The Neumann gap of a polyomino of 23 squares

· · · A · · · ·
· · · B · · · ·
· · · C · · · ·
· D E F · G · ·
· · · H I J · ·
· · K L M N · ·
O P Q R S T U V
· · · · W · · ·

With ∂ψ/∂n = 0 on the boundary of these 23 unit squares, the continuum −∇² has λ₁ = 0. Bound λ₂. Refine the bounds with high-order elements.

Bounds are rounded outwards (lower ones down, upper ones up). Widths come from the printed bounds.

Let m be the mean of ψ on a square. Over adjacent pairs, Σ(m − m′)² ≤ ∫|∇ψ|², and the variance within the squares is at most ∫|∇ψ|²/π². Adding the variances between and within them gives 1/λ₂ ≤ 1/a + 1/π², where a is the gap of the squares' graph Laplacian.

Dropping IM, JN, QR, RS and ST leaves a tree. Join every pair of squares by its path. By Cauchy–Schwarz, 23/a is at most the largest total length of the paths through one link.

link | smaller side | sizes | each side's summed distances to it | total length
HL | ABCDEFGHIJ | 10, 13 | 21, 31 | 10×13 + 13×21 + 10×31 = 713
LM | MNSTUVW | 7, 16 | 13, 42 | 7×16 + 16×13 + 7×42 = 614
FH | ABCDEF | 6, 17 | 9, 50 | 6×17 + 17×9 + 6×50 = 555
MN | NTUV | 4, 19 | 6, 61 | 4×19 + 19×6 + 4×61 = 434
KL | KOPQ | 4, 19 | 6, 52 | 4×19 + 19×6 + 4×52 = 398
NT | TUV | 3, 20 | 3, 80 | 3×20 + 20×3 + 3×80 = 360
KQ | OPQ | 3, 20 | 3, 71 | 3×20 + 20×3 + 3×71 = 333
CF | ABC | 3, 20 | 3, 70 | 3×20 + 20×3 + 3×70 = 330
HI | GIJ | 3, 20 | 3, 59 | 3×20 + 20×3 + 3×59 = 297
TU | UV | 2, 21 | 1, 100 | 2×21 + 21×1 + 2×100 = 263
PQ | OP | 2, 21 | 1, 91 | 2×21 + 21×1 + 2×91 = 245
BC | AB | 2, 21 | 1, 90 | 2×21 + 21×1 + 2×90 = 243
IJ | GJ | 2, 21 | 1, 79 | 2×21 + 21×1 + 2×79 = 221
EF | DE | 2, 21 | 1, 73 | 2×21 + 21×1 + 2×73 = 209
MS | SW | 2, 21 | 1, 68 | 2×21 + 21×1 + 2×68 = 199
UV | V | 1, 22 | 0, 121 | 22 + 121 = 143
OP | O | 1, 22 | 0, 112 | 22 + 112 = 134
AB | A | 1, 22 | 0, 111 | 22 + 111 = 133
GJ | G | 1, 22 | 0, 100 | 22 + 100 = 122
DE | D | 1, 22 | 0, 94 | 22 + 94 = 116
SW | W | 1, 22 | 0, 89 | 22 + 89 = 111
LR | R | 1, 22 | 0, 61 | 22 + 61 = 83

So a ≥ 1/31 and λ₂ ≥ 0.0321. The full Laplacian has the diagonal (1, 2, 2, 1, 2, 3, 1, 3, 3, 3, 2, 4, 4, 3, 1, 2, 3, 3, 4, 3, 2, 1, 1). With 0.0938 taken off it, the pivots are 0.906, 0.803, 0.660, 0.906, 0.803, 0.146, 0.906, −3.94, 3.16, 1.49, 1.91, 3.61, 3.30, 1.80, 0.906, 0.803, 1.05, 1.34, 2.55, 1.72, 1.33, 0.152, 3.6×10⁻⁵. Only H's is negative, so a > 0.0938 and λ₂ ≥ 0.0929. From above, try a bilinear ψ with these corner values:

 ·  ·  · 24 24  ·  ·  ·  ·
 ·  ·  · 23 23  ·  ·  ·  ·
 ·  ·  · 18 18  ·  ·  ·  ·
 · 12 11 12 12 −4 −4  ·  ·
 · 12 12  7  3 −3 −4  ·  ·
 ·  · −5 −3 −2 −4 −5  ·  ·
−8 −8 −6 −5 −5 −6 −7 −9 −9
−8 −8 −7 −6 −6 −7 −8 −9 −9
 ·  ·  ·  · −7 −7  ·  ·  ·

Summed from A to W, ∫|∇ψ|² = (6 + 150 + 216 + 4 + 84 + 334 + 4 + 376 + 166 + 12 + 28 + 40 + 52 + 30 + 0 + 16 + 12 + 6 + 12 + 12 + 16 + 0 + 4)/6 = 790/3, ∫ψ² = (19884 + 15204 + 8208 + 4972 + 4002 + 2764 + 508 + 238 + 160 + 582 + 826 + 526 + 676 + 1104 + 2304 + 1900 + 1302 + 1092 + 1302 + 1770 + 2458 + 2916 + 1642)/36 = 19085/9 and ∫ψ = −1/4. Without its mean, ψ gives λ₂ ≤ 0.125. On triangles of diameter h, Crouzeix–Raviart elements with Liu's correction, and conforming linear ones, give these lower and upper bounds:

h | edges | lower | upper | width/upper | time
1 | 157 | 0.100 | 0.126 | 21% | 10 ms
1/2 | 590 | 0.107 | 0.118 | 9.3% | 20 ms
1/4 | 2284 | 0.1101 | 0.1143 | 3.7% | 50 ms
1/8 | 8984 | 0.1113 | 0.1130 | 1.5% | 0.5 s (also bounding λ₃ to λ₆)

The finest mesh also proves λ₃ ≥ ρ = 0.22. For a normalized trial state u of energy Λ < ρ and a field σ with div σ = −Λu and σ·n = 0 on the walls, let η² = ∫|σ − ∇u|². Lehmann–Goerisch gives 1/λ₂ ≤ 1/Λ + ρη²/(Λ²(ρ − Λ)).

degree | triangles | η² | lower | upper Λ | width/upper | time
2 | 92 | 0.00333 | 0.1079 | 0.11454 | 5.8% | 30 ms
3 | 308, graded | 4.1×10⁻⁵ | 0.112117 | 0.1122011 | 0.075% | 60 ms
4 | 524, graded | 1.2×10⁻⁶ | 0.1121697 | 0.1121722 | 0.0022% | 0.1 s